Enclosing the natural occupation numbers of N,N-dimethylaniline

N,N-Dimethylaniline, C₈H₁₁N, has the SMILES CN(C)c1ccccc1, whose order numbers its heavy atoms. Its heavy atoms are held planar, with these (x, y, z) in Å and their images under x → −x and y → −y: C1 (0, 1.26, −2.05), N2 (0, 0, −1.32), C4 (0, 0, 0.06), C5 (0, 1.21, 0.80), C6 (0, 1.20, 2.19), C7 (0, 0, 2.91), H on C1 (−0.89, 1.86, −1.82), H on C1 (0, 1.05, −3.12). The other hydrogens lie on the outer bisectors, with C–H = 1.09 Å. π means odd in x. Ĥ is the Coulomb Hamiltonian of 8 of its 12 valence π electrons (58 electrons in all are frozen) in 8 orbitals: π₃² π₄² π₅² π₆² of Hartree–Fock (RHF) in 6-31G, and the lowest 4 of the 5 virtual π combinations closest to the STO-3G space. Its rounded integrals define a finite-basis problem, not the continuum one. Energies are in mEh, with totals counted from E(RHF) = −363.640 Eh. The Fock levels are π₃ −495 (19% on C4), π₄ −400 (33% on N2), π₅ −328 (26% each on C5 and C9), π₆ −268 (27% on N2), π₇ 247 (26% each on C6 and C8), π₈ 254 (36% on C4), π₉ 470 and π₁₀ 652 (53% on H). Percentages are uncertified weights of orbitals on atoms (all H together) and, below, of vectors in excitations i → a of the RHF determinant (only the largest are listed).

ψ is the lowest of 900 ¹A₁ states (in C₂v), and n₁ ≥ … ≥ n₈ are the eigenvalues of its spin-summed one-electron density matrix. Given sharp floors L under its energy and β under the next level, bound them from the energies E and occupations of trial states φ: configuration interaction truncated by excitation rank. Bounds are rounded outwards. Widths are taken from the printed bounds; other table entries, intermediate steps and diagnostics use unrounded values.

As an exception, sums of occupations come from their rounded bounds. The margin (±) from Weyl's inequality is rounded up.

The second ¹A₁ level (74% π₆ → π₈), rounded down, is β = 269. A verified Cholesky factorization of Ĥ − β plus a rank-one term proves that only ψ lies below it (this step needs the whole matrix, and is not timed below). A converged Temple bound gives L ≈ −66.5013. By Eckart, the angle between φ and ψ has sin²θ ≤ (E − L)/(β − L). Half of any orbital's occupation is a probability, sin²α, and no measurement separates two states by more than their angle, so α moves by at most θ. By min–max this holds for each n_k.

CISD lies 4.0483 above L, so θ ≤ arcsin √(4.0483/335.501) ≈ 0.1101. Its n₅ = 0.0678 has α = 0.1851, so ψ's lies between 2 sin²(0.1851 − θ) and 2 sin²(0.1851 + θ), in [0.011, 0.170]. Its n₄ = 1.9354 has α = 1.3900, so ψ's lies between 2 sin²(1.3900 − θ) and 2 sin²(1.3900 + θ), in [1.835, 1.991]. Weyl's inequality with the trace distance gives only n₅ = 0.0678 ± 0.220, which does not even prove it positive. The last column divides by the uncertified true n₅ = 0.0808.
φ | dimension | ms to find φ | E − L | θ ≤ | true θ (uncertified) | n₄ of φ | of ψ | n₅ of φ | of ψ | width/n₅
RHF | 1 | <0.1 | 66.5 | 0.462 | 0.31 | 2 | [1.603, 2] | 0 | [0, 0.397] | 4.9
CISD | 81 | 0.6 | 4.05 | 0.111 | 0.059 | 1.9354 | [1.835, 1.991] | 0.0678 | [0.011, 0.170] | 2.0
CISDT | 289 | 5 | 3.04 | 0.0954 | 0.049 | 1.9321 | [1.846, 1.984] | 0.0711 | [0.017, 0.159] | 1.8
CISDTQ | 611 | 28 | 0.0353 | 0.0103 | 0.0038 | 1.9227 | [1.914, 1.931] | 0.0807 | [0.072, 0.089] | 0.21
CISDTQ5 | 819 | 64 | 0.0293 | 0.00935 | 0.0034 | 1.9227 | [1.915, 1.930] | 0.0807 | [0.073, 0.089] | 0.20

With CISDTQ5's θ ≤ 0.00935:
occupation | φ's natural orbital | in φ | α | in ψ
n₁ | 63% π₄ | 1.9980 | 1.5391 | [1.9966, 1.9991]
n₂ | 82% π₃ | 1.9668 | 1.4415 | [1.9618, 1.9714]
n₃ | 76% π₆ | 1.9246 | 1.3753 | [1.917, 1.932]
n₄ | 100% π₅ | 1.9227 | 1.3729 | [1.915, 1.930]
n₅ | 100% π₇ | 0.0807 | 0.2022 | [0.073, 0.089]
n₆ | 99% π₈ | 0.0751 | 0.1951 | [0.068, 0.083]
n₇ | 99% π₉ | 0.0318 | 0.1264 | [0.0272, 0.0367]
n₈ | 100% π₁₀ | 0.0004 | 0.0140 | [0, 0.0011]

The weak occupations, from n₅ on, add up to [0.168, 0.210], while 8 less the others gives [0.167, 0.210]. Between 0.02 and 1.98, a common rule for choosing active orbitals, lie n₂ to n₇, and provably no others. Lowering L by 0.1 would widen n₅ to [0.065, 0.097], by 1 to [0.042, 0.130] and by 10 to [0.001, 0.267].